Sturmian bounds for HeH₄⁵⁺ as a trigonal bipyramid

Nuclei 1–3 (charge 1) are at height z = 0, 0.9 from the z axis, at azimuths 0°, 120° and 240°; nucleus 4 (charge 2) is at (0,0,1.2); nucleus 5 (charge 1) is at (0,0,−1.2). They are held fixed. An electron in ℝ³, at distances r₁, …, r₅ from them, has H = −½Δ − 1/r₁ − 1/r₂ − 1/r₃ − 2/r₄ − 1/r₅ in atomic units. We enclose its ground energy E.

Bounds are rounded outwards (lower ones down, upper ones up), and the ratios Mv/v up for E's lower bound and down for its upper one. Gaps and percentages of −E come from the printed bounds.

The point group C₃v makes the sites within {1–3} equivalent. The table gives the distances Rᵢⱼ, the potential of the other charges Zⱼ, and ⟨H⟩ (rounded up) in each nucleus's own 1s orbital. Distances, overlaps and matrices are shown rounded, but used unrounded.
site | to 1 | to 2 | to 3 | to 4 | to 5 | Σ Zⱼ/Rᵢⱼ | 1s energy
1 | 0 | 1.56 | 1.56 | 1.5 | 1.5 | 3.28 | −3.38
4 | 1.5 | 1.5 | 1.5 | 0 | 2.4 | 2.42 | −4.39
5 | 1.5 | 1.5 | 1.5 | 2.4 | 0 | 2.83 | −3.06
Site 4 gives E ≤ −4.39, and merging all 6 units of charge gives E ≥ −18.

In the inner product of −½Δ + k²/2, k/rᵢ = Σₙ Pᵢₙ/n, where Pᵢₙ projects on the n² Sturmians of shell n about site i (hydrogen orbitals, all with exponent k). So H ≥ −k²/2 exactly when K = Σ ZᵢPᵢₙ/n is at most k (Birman–Schwinger). Past shell N, replacing 1/n by 1/(N+1) raises K and gives a lower bound on E, while replacing it by 0 gives an upper bound. As Σₙ Pᵢₙ = 1, either leaves a finite matrix.

For N = 1, K ≤ 3 + ½Σ ZᵢPᵢ₁, and that sum's nonzero eigenvalues are those of Mᵢⱼ = S(Rᵢⱼ)Zⱼ, with the overlap S(R) = (1+kR)e^(−kR). For a positive v, the top one lies between the least and greatest (Mv)ᵢ/vᵢ (Collatz–Wielandt). At k = 4.1, S(1.5) = 0.015, S(1.56) = 0.012 and S(2.4) = 0.00058. Here are M, with its columns summed over equivalent sites, and a v:
M | 1–3 | 4 | 5 | v | Mv/v
1 | 1.025 | 0.031 | 0.015 | 1 | 1.071
4 | 0.046 | 2 | 0.001 | 1 | 2.047
5 | 0.046 | 0.001 | 1 | 1 | 1.047
So K ≤ 3 + 2.047/2 ≤ 4.1, and E ≥ −8.405.
For the upper bound, K ≥ Σ ZᵢPᵢ₁. At k = 2.15, S(1.5) = 0.168, S(1.56) = 0.152 and S(2.4) = 0.035. Here are M, with its columns summed over equivalent sites, and a v:
M | 1–3 | 4 | 5 | v | Mv/v
1 | 1.305 | 0.336 | 0.168 | 1 | 2.312
4 | 0.504 | 2 | 0.035 | 3 | 2.167
5 | 0.504 | 0.071 | 1 | 0 | –
So K reaches 2.167 ≥ 2.15, and E ≤ −2.31125.

More shells, with k tuned, give these bounds in interval arithmetic. Only functions invariant under C₃v are needed, as the ground state is positive.
N | functions | tail 6/(N+1) | lower | upper | gap/(−E) | time
1 | 3 | 3 | −8.01 | −2.40 | 121% | 40 ms
2 | 10 | 2 | −5.65 | −3.39 | 49% | 30 ms
3 | 22 | 3/2 | −4.96 | −4.20 | 16% | 30 ms
4 | 42 | 6/5 | −4.79 | −4.47 | 6.9% | 30 ms
6 | 110 | 6/7 | −4.70 | −4.58 | 2.6% | 60 ms
8 | 228 | 2/3 | −4.670 | −4.619 | 1.1% | 0.1 s
12 | 664 | 6/13 | −4.657 | −4.640 | 0.37% | 0.7 s
16 | 1458 | 6/17 | −4.6535 | −4.6454 | 0.17% | 4.9 s
17 | 1725 | 1/3 | −4.6531 | −4.6461 | 0.15% | 7.8 s
From N = 8 to 17 the gap falls like N^−2.6. The upper bound passes site 4's −4.39 by N = 4. An uncertified Ritz calculation in 260 Gaussians gives −4.6503.

A cut only misprices the weight beyond it. Here, uncertified, are the N = 17 trial state's weights ⟨Pᵢₙ⟩ in percent, the Gaussians' ⟨1/rᵢ⟩ = −∂E/∂Zᵢ, and the same derivative of the N = 2 lower bound.
site | n=1 | 2 | 3 | 4 | 5 | 6 | n>6 | ⟨1/rᵢ⟩ | at N=2
1 | 9.5 | 26.2 | 35.5 | 16.1 | 3.6 | 2.7 | 6.4 | 0.831 | 1.10
4 | 63.3 | 22.9 | 10.4 | 2.6 | 0.2 | 0.2 | 0.4 | 1.65 | 3.13
5 | 1.8 | 8.2 | 21.4 | 27.4 | 17.5 | 7.4 | 16.3 | 0.543 | 1.06
So ⟨−½Δ⟩ ≈ −4.650 + 3×0.831 + 2×1.65 + 0.543 ≈ 1.7. Cutting only some sites from 12 shells to 2 drops the lower bound from −4.657 to −5.118 for {1–3} (9.9% of −E), −4.905 for {5} (5.3%) and −4.676 for {4} (0.41%).

Taking one nucleus away, with the others fixed, releases its repulsion less the rise in E:
removed | N | new E | repulsion lost | net energy released
1 | 11 | [−3.898, −3.874] | [3.2830, 3.2831] | [2.503, 2.535]
4 | 15 | [−2.8148, −2.8136] | [4.8333, 4.8334] | [2.9938, 3.0021]
5 | 15 | [−4.1431, −4.1357] | [2.8333, 2.8334] | [2.315, 2.331]
Losing nucleus 4 provably releases most among these.